Quantum bond vibrations in the dication of [3]dendralene, C₆H₈²⁺

In a Su–Schrieffer–Heeger model without Coulomb terms, 4 π electrons in all, each of spin ½, move on 6 carbon atoms, bonded along 1–2–3–4, 3–5–6. The one-electron matrix h has −t on each of the 5 bonds, and each t is the coordinate of its own untruncated oscillator, with the potential (t − 1)²/κ and the quantum ω. In units of an unstrained bond's hopping, κ = 0.6 and ω = 0.05. Enclose the ground energy E, counted from the free oscillators' zero-point energy.

Bounds are rounded outwards (lower ones down, upper ones up), and both terms of a bond's energy are rounded so as to lower it. The tables' gaps come from the printed numbers.

At t = 1, det(x + h) = (x − 1)(x + 1)(x⁴ − 4x² + 1). The occupied Hückel levels are −1.932, −1.000, which give −5.864. A Lewis structure that doubles 1–2, 3–4, at t = 1.6, gives E ≤ −2·2.6 = −5.2.

At any geometry the electrons' energy is at least −tr|X| − 2μ, with X = h − μ, and tr|X| ≤ tr(A + XA⁻¹X)/2 for every matrix A > 0. That is quadratic in the t's, so H lies above a set of softened harmonic oscillators. For μ = 0 and a diagonal A, each atom adds −A/2. A bond gains −ct², with c the mean of 1/A on its two atoms, and its ground energy is −c/(1 − κc) + (ω/2)(√(1 − κc) − 1).
A = 1.9, as in McClelland's bound, gives E ≥ −6·0.95 − 5(0.7693 + 0.0044) = −9.5685. Better, take A = 1.5 on the three atoms with one bond, 2.1 on the two atoms with two bonds and 2.4 on the one atom with three bonds:
two bonds of type 1–2: c = 4/7, 1 − κc = 23/35, energy −0.8696 − 0.0048
one bond of type 1–3: c = 13/24, 1 − κc = 27/40, energy −0.8025 − 0.0045
two bonds of type 2–3: c = 25/56, 1 − κc = 41/56, energy −0.6098 − 0.0037
So E ≥ −(3·1.5 + 2·2.1 + 1·2.4)/2 − 2·0.8744 − 1·0.807 − 2·0.6135 = −9.3328.

From above, relaxing the bonds to t = 1 + κp, with p the bond order, moves the levels to −2.58, −1.44, at an elastic cost of 1.090. From the unrounded levels, that determinant gives E ≤ −6.942, and mixing in states with one phonon and one electron–hole pair gives E ≤ −6.953 (20 ms). The unrounded levels' HOMO–LUMO gap goes from 0.482 to 0.765. The tables give upper minus lower bound relative to the upper bound's gain over Hückel, here 1.089. The choice A = |X|, with μ at the Fermi level, makes the inequality exact at one geometry. At the relaxed one its diagonal is 1.45, 1.89, 2.18, 1.30, 1.89, 1.45. The first two rows are worked above, and each later bound is a separate certificate with a full matrix A.
A | E ≥ | gap
a number | −9.5685 | 240%
by number of bonds | −9.3328 | 219%
|X| with every t ≈ 1.35 | −7.159 | 19%
|X| at the relaxed geometry | −6.996 | 3.9%
optimized (60 ms) | −6.995 | 3.9%

At the relaxed geometry the comparison potential touches the true one and is convex, so for classical nuclei that geometry is the global minimum (to 10⁻⁶ in energy). The optimized A leaves frequencies of 0.46, 0.49, 0.58, 0.65, 0.81 times ω. Against the determinant it loses 0.053, 2.6% of that in the potential's minimum and 97.4% in zero-point energy, while the phonon admixture gains 0.011. Uncertified:
bonds | Hückel p | relaxed t | mean t in the lower bound
1–2, 5–6 | 0.70 | 1.44 | 1.43
2–3, 3–5 | 0.56 | 1.33 | 1.33
3–4 | 0.41 | 1.21 | 1.22

one change | range of relaxed t | E ≥, relaxed A | E ≥, optimized A | E ≤ | gap
ω = 0.03 | as above | −6.975 | −6.975 | −6.949 | 2.4%
ω = 0.3 | as above | −7.261 | −7.223 | −6.997 | 20%
ω = 0.5 | as above | −7.473 | −7.384 | −7.024 | 31%
ω = 1 | as above | −8.003 | −7.739 | −7.073 | 55%
κ = 0.1 | 1.04 to 1.07 | −6.0519 | −6.0519 | −6.0445 | 4.1%
κ = 0.2 | 1.08 to 1.14 | −6.241 | −6.240 | −6.225 | 4.2%
κ = 0.3 | 1.11 to 1.22 | −6.429 | −6.429 | −6.407 | 4.1%
κ = 1.2 | 1.35 to 1.91 | unstable | −8.158 | −8.058 | 4.6%
κ = 1.5 | 1.39 to 2.16 | unstable | −8.783 | −8.617 | 6.0%